CO₂²¹⁺ as an equilateral triangle: a lower bound from the local energy, built term by term

An electron moves around these fixed nuclei, with positions (x, y, z) in bohr:
  1: charge 6 at (0.114, 0, 0)
  2: charge 8 at (−0.024, 0.08, 0)
  3: charge 8 at (−0.024, −0.08, 0)
E is the ground-state energy. In atomic units, without the constant repulsion between the nuclei, H = −∇²/2 + V, where V is the sum over the nuclei of −(charge)/(distance from the nucleus). Write Δ for ∇².
A variational calculation with many Gaussians gives E ≈ −126.39 (computed). The task is to prove a lower bound without a basis set.

Terms that are alike share a coefficient, and are written as sums:
  Σ is over all the nuclei
  Σ_A is over nucleus 1
  Σ_B is over nuclei 2 and 3
  Σ_K is over the pairs (1, 2) and (1, 3), 0.16 apart
  Σ_L is over the pair (2, 3), 0.16 apart
Inside a sum, a is the electron's distance from the first nucleus and b from the second. So |∇a| = 1 and Δa = 2/a, and c = ∇a·∇b is the cosine of the angle between the directions to the two nuclei. Also r² = x² + y² + z².

The local energy of φ = exp(−S) is
  W = Hφ/φ = V + ΔS/2 − |∇S|²/2.
For any state ψ, integration by parts gives ⟨ψ|H − W|ψ⟩ = ∫|∇ψ − ψ∇φ/φ|²/2 ≥ 0, so E ≥ inf W (Barta's inequality). Here S must be finite inside the region. It may have cusps, but no kink across a surface, which would add a delta function to W. W is concave in the coefficients of S, so optimizing them is a convex problem with one constraint for each configuration, and only a few constraints are active. Adding a multiple of f to S changes W at the rate Δf/2 − ∇S·∇f. It can raise the best bound by at most its coefficient times the sum of these rates, weighted by the active constraints' Lagrange multipliers. Limits are for ε → 0⁺. Where W diverges, the constraint is that its leading coefficient is not negative, and the rates are those of that coefficient. The rates use the printed coefficients. Multipliers and optimized values are only computed. The multipliers add up to 1, apart from those where W diverges, and negligible ones are left out. “Proved” means that W ≥ the bound was verified for all configurations by interval arithmetic on boxes, with 1/r as a coordinate far away, and with each pole bounded through its coefficient. Proved bounds are rounded down, and the gaps and their percentages come from the bounds and E as printed.

Start with S = α Σ_A(a) + β Σ_B(a), a product of orbitals on all the nuclei. W's poles at the nuclei must not be negative, so α ≥ 6 and β ≥ 8. But far away all the ∇a are parallel, so |∇S|² tends to at least 484, and the best bound is only −242. S needs each cusp only near its own nucleus.

Each new term comes from a scan of simple ones, with additive constants sized from the variational calculation. Every candidate in turn is added, with all the coefficients roughly optimized, and one is picked by how close its bound comes to the computed E, with a penalty for a long formula. The other candidates shown are sampled afterwards, favouring those that gain, but leaving out any that beat it or nearly tie. Pairs of the candidates shown are tried too, though some may be skipped. A pair is kept only if it looks clearly better than those tried that include the term picked and have no tiny coefficient. The search also tries dropping a term that it added earlier, or changing any additive constant in it. These tries are reported only when they are adopted.

Round 1. About 170 candidates are tried for a term γf, including these:
  f = Σ_K((a − b)²), Δf = Σ_K(12 − 4a/b − 4b/a − 4c).
  f = Σ_K(a/(a + b)), Δf = Σ_K(2/(a(a + b)) − 2(2 + c)/(a + b)² − 2a/(b(a + b)²) + 4a(1 + c)/(a + b)³).
  f = x²y²/(1/200 + r²)², Δf = 2x²/(1/200 + r²)² + 2y²/(1/200 + r²)² − 44x²y²/(1/200 + r²)³ + 24r²x²y²/(1/200 + r²)⁴.
  f = Σ_K((a − b)⁴), Δf = Σ_K(8(a − b)³/a − 8(a − b)³/b + 24(1 − c)(a − b)²).
  f = x²/(1/200 + r²)², Δf = 2/(1/200 + r²)² − 28x²/(1/200 + r²)³ + 24r²x²/(1/200 + r²)⁴.
  f = ln(0.7 Σ_A(exp(−6a)) + Σ_B(exp(−6a))).
  f = ln(Σ(exp(−10a))), for which, with m for the sum, ∇m = Σ((−10 exp(−10a))∇a), Δm = Σ((100 − 20/a) exp(−10a)) and Δf = Δm/m − |∇m|²/m².
With all the coefficients optimized again:
  f | best γ | bound
  Σ_K((a − b)²) | −10 | −154
  Σ_K(a/(a + b)) | no gain (meaning under about 1% of what is left to gain)
  x²y²/(1/200 + r²)² | no gain
  Σ_K((a − b)⁴) | −120 | −171
  x²/(1/200 + r²)² | no gain
  ln(0.7 Σ_A(exp(−6a)) + Σ_B(exp(−6a))) | −2.2 | −130
  ln(Σ(exp(−10a))) | −0.86 | −132
Keep ln(0.7 Σ_A(exp(−6a)) + Σ_B(exp(−6a))), so that S = α Σ_A(a) + β Σ_B(a) + γ ln(0.7 Σ_A(exp(−6a)) + Σ_B(exp(−6a))).
With γ = −2.17, β = 0.5 and α = 0.1, E ≥ −130.5 is proved, which leaves a gap of 4.1 to the computed E.
At the optimum, the active constraints are:
  (1) (0.032, 0, 0.087), 0.12 from nucleus 1: multiplier 0.66
  (2) (−0.025, 0.128, 0), 0.048 from nucleus 2: multiplier 0.34

Round 2. About 150 candidates are tried for a term δf, including these:
  f = Σ_K((a − b)²/(a + b)²), Δf = Σ_K(4(a − b)/(a(a + b)²) − 4(a − b)/(b(a + b)²) + 4(1 − c)/(a + b)² − 4(a − b)²/(a(a + b)³) − 4(a − b)²/(b(a + b)³) + 12(1 + c)(a − b)²/(a + b)⁴).
  f = Σ_A(ln(0.3 + a)), Δf = Σ_A(2/(a(0.3 + a)) − 1/(0.3 + a)²).
  f = Σ_A(ln(0.1 + a)), Δf = Σ_A(2/(a(0.1 + a)) − 1/(0.1 + a)²).
  f = ln(Σ(1/(0.5 + a)⁴)), for which, with m for the sum, ∇m = Σ((−4/(0.5 + a)⁵)∇a), Δm = Σ(20/(0.5 + a)⁶ − 8/(a(0.5 + a)⁵)) and Δf = Δm/m − |∇m|²/m².
  f = Σ_L(ln(a + b)), Δf = Σ_L(2/(a(a + b)) + 2/(b(a + b)) − 2(1 + c)/(a + b)²).
  f = ln(0.2 Σ_A(exp(−6a)) + Σ_B(exp(−6a))).
One more from the sample is left out, because its weighted sum of rates is unreliable.
With all the coefficients optimized again:
  f | rates at (1), (2) | weighted sum | best δ | bound
  Σ_K((a − b)²/(a + b)²) | 50, 8.2 | 36 | 0.0080 | −130.2
  Σ_A(ln(0.3 + a)) | 3.7, −13 | −2.0 | −0.50 | −129.7
  Σ_A(ln(0.1 + a)) | 2.0, −24 | −6.8 | −0.078 | −130.0
  ln(Σ(1/(0.5 + a)⁴)) | 8.0, −6.2 | 3.2 | 0.30 | −129.4
  Σ_L(ln(a + b)) | −15, −35 | −22 | −0.085 | −128.7
  ln(0.2 Σ_A(exp(−6a)) + Σ_B(exp(−6a))) | 4.3, −15 | −2.3 | −0.19 | −130.2
Keep Σ_L(ln(a + b)), so that S = α Σ_A(a) + β Σ_B(a) + γ ln(0.7 Σ_A(exp(−6a)) + Σ_B(exp(−6a))) + δ Σ_L(ln(a + b)).
With δ = −0.084, γ = −2.17, β = 0.74 and α = 0.28, E ≥ −128.8 is proved, which leaves a gap of 2.4.
At the optimum, the active constraints are:
  (1) (0.015, 0, 0.093), 0.13 from nuclei 2 and 3: multiplier 0.4
  (2) (0.18, 0, 0), 0.066 from nucleus 1: multiplier 0.23
  (3) (−0.042, 0.127, 0), 0.050 from nucleus 2: multiplier 0.21
  (4) (−0.02, 0, 0), 0.080 from nuclei 2 and 3: multiplier 0.16

Round 3. About 150 candidates are tried for a term ηf, including these:
  f = ln(0.03 Σ_A(exp(−10a)) + Σ_B(exp(−10a))).
  f = Σ_A(1/(0.005 + a²)), Δf = Σ_A(8a²/(0.005 + a²)³ − 6/(0.005 + a²)²).
  f = Σ_B(a²/(0.3 + a)), Δf = Σ_B(6/(0.3 + a) − 6a/(0.3 + a)² + 2a²/(0.3 + a)³).
  f = Σ_A(a²/(0.3 + a)), Δf = Σ_A(6/(0.3 + a) − 6a/(0.3 + a)² + 2a²/(0.3 + a)³).
With all the coefficients optimized again:
  f | rates at (1), (2), (3), (4) | weighted sum | best η | bound
  ln(0.03 Σ_A(exp(−10a)) + Σ_B(exp(−10a))) | 17, 83, −36, −75 | 6.3 | 0.039 | −128.53
  Σ_A(1/(0.005 + a²)) | 3500, 7900, 2600, 1500 | 4000 | 0.00010 | −128.43
  Σ_B(a²/(0.3 + a)) | 2.6, −9.8, −0.93, 13 | 0.67 | 0.39 | −128.50
  Σ_A(a²/(0.3 + a)) | 1.6, 2.3, −3.8, 3.8 | 0.98 | 0.83 | −128.16
Keep Σ_A(a²/(0.3 + a)), so that S = α Σ_A(a) + β Σ_B(a) + γ ln(0.7 Σ_A(exp(−6a)) + Σ_B(exp(−6a))) + δ Σ_L(ln(a + b)) + η Σ_A(a²/(0.3 + a)).
With η = 0.8, δ = −0.09, γ = −2.22, β = 0.69 and α = −0.27, E ≥ −128.25 is proved, which leaves a gap of 1.9.
At the optimum, the active constraints are:
  (1) (−0.06, 0.15, 0), 0.079 from nucleus 2: multiplier 0.38
  (2) (0.018, 0, 0.097), 0.13 from nuclei 2 and 3: multiplier 0.32
  (3) (−0.01, 0, 0), 0.081 from nuclei 2 and 3: multiplier 0.21
  (4) (0.147, 0, 0), 0.033 from nucleus 1: multiplier 0.09

Round 4. About 140 candidates are tried for a term ζf, including these:
  f = Σ_B(a²/(0.3 + a)).
  f = Σ_K((a − b)³), Δf = Σ_K(−6a²/b + 30a + 6b²/a − 30b − 12ac + 12bc).
  f = Σ_L((a − b)⁴), Δf = Σ_L(8(a − b)³/a − 8(a − b)³/b + 24(1 − c)(a − b)²).
  f = Σ_K((a − b)²/(a + b)²).
  f = 1/Σ(1/(0.05 + a)), for which, with m for the sum, ∇m = Σ((−1/(0.05 + a)²)∇a), Δm = Σ(2/(0.05 + a)³ − 2/(a(0.05 + a)²)) and Δf = 2|∇m|²/m³ − Δm/m².
  f = Σ_K(ln(0.01 + (a − b)²)), Δf = Σ_K(4(a − b)/(a(0.01 + (a − b)²)) − 4(a − b)/(b(0.01 + (a − b)²)) + 4(1 − c)/(0.01 + (a − b)²) + 8(a − b)²(c − 1)/(0.01 + (a − b)²)²).
  f = Σ_K(a/(a + b)).
With all the coefficients optimized again:
  f | rates at (1), (2), (3), (4) | weighted sum | best ζ | bound
  Σ_B(a²/(0.3 + a)) | −4.4, 1.9, 13, −6.9 | 1.0 | 0.69 | −127.50
  Σ_K((a − b)³) | −0.44, 0.033, 0.54, 3.3 | 0.25 | 0.76 | −128.07
  Σ_L((a − b)⁴) | −0.099, 0, 0, 0 | −0.038 | −3.4 | −128.08
  Σ_K((a − b)²/(a + b)²) | 25, 39, 83, −150 | 26 | 0.0029 | −128.10
  1/Σ(1/(0.05 + a)) | −1.75, −0.853, 1.40, 4.46 | −0.24 | −0.67 | −128.06
  Σ_K(ln(0.01 + (a − b)²)) | −21, 280, 190, −440 | 82 | 0.0025 | −128.01
  Σ_K(a/(a + b)) | 6.4, 3.8, −39, 85 | 3.1 | 0.061 | −127.99
Keep Σ_B(a²/(0.3 + a)), so that S = α Σ_A(a) + β Σ_B(a) + γ ln(0.7 Σ_A(exp(−6a)) + Σ_B(exp(−6a))) + δ Σ_L(ln(a + b)) + η Σ_A(a²/(0.3 + a)) + ζ Σ_B(a²/(0.3 + a)).
With ζ = 0.7, η = 1.05, δ = −0.054, γ = −2.28, β = 0.06 and α = −0.519, E ≥ −127.52 is proved, which leaves a gap of 1.1.
At the optimum, the active constraints are:
  (1) (0.023, 0, 0.097), 0.13 from nuclei 1, 2 and 3: multiplier 0.6
  (2) (−0.06, 0.18, 0), 0.11 from nucleus 2: multiplier 0.28
  (3) (0.01, 0, 0), 0.087 from nuclei 2 and 3: multiplier 0.1
  (4) (0.127, 0, 0), 0.013 from nucleus 1: multiplier 0.02
  (5) (ε − 0.024, 0.08, 0), on nucleus 2: εW → β − 3.63γ + 6.25δ − 8 (to three digits), multiplier 2.7

Round 5. About 120 candidates are tried for a term κf, including these:
  f = Σ_A(1/(0.01 + a²)), Δf = Σ_A(8a²/(0.01 + a²)³ − 6/(0.01 + a²)²).
  f = z²/√(1/200 + r²), Δf = −7z²/((1/200 + r²)√(1/200 + r²)) + 3r²z²/((1/200 + r²)²√(1/200 + r²)) + 2/√(1/200 + r²).
  f = Σ_K(ln(0.01 + (a − b)²)).
  f = Σ_A(ln(0.005 + a²)), Δf = Σ_A(6/(0.005 + a²) − 4a²/(0.005 + a²)²).
  f = Σ_B(ln(0.03 + a)), Δf = Σ_B(2/(a(0.03 + a)) − 1/(0.03 + a)²).
  f = Σ_K((a − b)²).
  f = y²/(0.01 + r²)², Δf = 2/(0.01 + r²)² − 28y²/(0.01 + r²)³ + 24r²y²/(0.01 + r²)⁴.
With all the coefficients optimized again:
  f | rates at (1), (2), (3), (4), (5) | weighted sum | best κ | bound
  Σ_A(1/(0.01 + a²)) | 1700, 1300, −2500, −25000, 0 | 630 | 0.00013 | −127.47
  z²/√(1/200 + r²) | −16, 4.9, 14, 6.9, 0 | −6.7 | −0.021 | −127.43
  Σ_K(ln(0.01 + (a − b)²)) | 280, −7.6, 510, −1300, −9.0 | 170 | 0.0035 | −127.11
  Σ_A(ln(0.005 + a²)) | −14, −80, 110, 500, 0 | −9.8 | −0.0026 | −127.48
  Σ_B(ln(0.03 + a)) | −42, −100, 120, −81, 33 | 46 | 0.0025 | −127.42
  Σ_K((a − b)²) | 2.8, −0.70, 5.5, −43, −0.32 | 0.31 | 0.21 | −127.45
  y²/(0.01 + r²)² | 2500, 270, 9800, 1500, 0 | 2600 | 0.00015 | −127.22
Keep Σ_K(ln(0.01 + (a − b)²)), so that S = α Σ_A(a) + β Σ_B(a) + γ ln(0.7 Σ_A(exp(−6a)) + Σ_B(exp(−6a))) + δ Σ_L(ln(a + b)) + η Σ_A(a²/(0.3 + a)) + ζ Σ_B(a²/(0.3 + a)) + κ Σ_K(ln(0.01 + (a − b)²)).
With κ = 0.0035, ζ = 0.8, η = 1.07, δ = −0.042, γ = −2.33, β = −0.169 and α = −0.597, E ≥ −127.13 is proved, which leaves a gap of 0.74.
At the optimum, the active constraints with the largest multipliers, apart from those where W diverges, are:
  (1) (−0.032, 0, 0.114), 0.14 from nuclei 2 and 3: multiplier 0.51
  (2) (0.078, 0, 0.092), 0.099 from nucleus 1: multiplier 0.29
  (3) (−0.03, 0.09, 0.12), 0.12 from nucleus 2: multiplier 0.08
  (4) (−0.014, 0, 0), 0.081 from nuclei 2 and 3: multiplier 0.08

Round 6. About 120 candidates are tried for a term νf, including these:
  f = Σ_L((a − b)²/(a + b)²), Δf = Σ_L(4(a − b)/(a(a + b)²) − 4(a − b)/(b(a + b)²) + 4(1 − c)/(a + b)² − 4(a − b)²/(a(a + b)³) − 4(a − b)²/(b(a + b)³) + 12(1 + c)(a − b)²/(a + b)⁴).
  f = y²/(0.01 + r²)².
  f = z²/(0.01 + r²), Δf = 2/(0.01 + r²) − 14z²/(0.01 + r²)² + 8r²z²/(0.01 + r²)³.
  f = Σ_K(ln(0.01 + ab)), Δf = Σ_K(2a/(b(0.01 + ab)) + 2b/(a(0.01 + ab)) + 2c/(0.01 + ab) − a²/(0.01 + ab)² − b²/(0.01 + ab)² − 2abc/(0.01 + ab)²).
  f = ln(0.03 Σ_A(exp(−10a)) + Σ_B(exp(−10a))).
  f = (x³ − 3xy²)/(0.01 + r²)², Δf = −36x³/(0.01 + r²)³ + 108xy²/(0.01 + r²)³ + 24r²x³/(0.01 + r²)⁴ − 72r²xy²/(0.01 + r²)⁴.
  f = 1/Σ(a), for which, with m for the sum, ∇m = Σ((1)∇a), Δm = Σ(2/a) and Δf = 2|∇m|²/m³ − Δm/m².
With all the coefficients optimized again:
  f | best ν | bound
  Σ_L((a − b)²/(a + b)²) | −0.0010 | −127.07
  y²/(0.01 + r²)² | 0.000073 | −127.02
  z²/(0.01 + r²) | −0.0040 | −127.01
  Σ_K(ln(0.01 + ab)) | 0.012 | −126.99
  ln(0.03 Σ_A(exp(−10a)) + Σ_B(exp(−10a))) | 0.015 | −127.08
  (x³ − 3xy²)/(0.01 + r²)² | −0.00071 | −127.06
  1/Σ(a) | 0.0041 | −127.07
Keep Σ_K(ln(0.01 + ab)), so that S = α Σ_A(a) + β Σ_B(a) + γ ln(0.7 Σ_A(exp(−6a)) + Σ_B(exp(−6a))) + δ Σ_L(ln(a + b)) + η Σ_A(a²/(0.3 + a)) + ζ Σ_B(a²/(0.3 + a)) + κ Σ_K(ln(0.01 + (a − b)²)) + ν Σ_K(ln(0.01 + ab)).
With ν = 0.01, κ = 0.004, ζ = 1, η = 1.25, δ = −0.035, γ = −2.323, β = −0.339 and α = −0.793, E ≥ −127.01 is proved, which leaves a gap of 0.62.

In all, S = −0.793 Σ_A(a) − 0.339 Σ_B(a) − 2.323 ln(0.7 Σ_A(exp(−6a)) + Σ_B(exp(−6a))) − 0.035 Σ_L(ln(a + b)) + 1.25 Σ_A(a²/(0.3 + a)) + Σ_B(a²/(0.3 + a)) + 0.004 Σ_K(ln(0.01 + (a − b)²)) + 0.01 Σ_K(ln(0.01 + ab))
gives E ≥ −127.01. The gap is 0.49% of the binding energy, −E.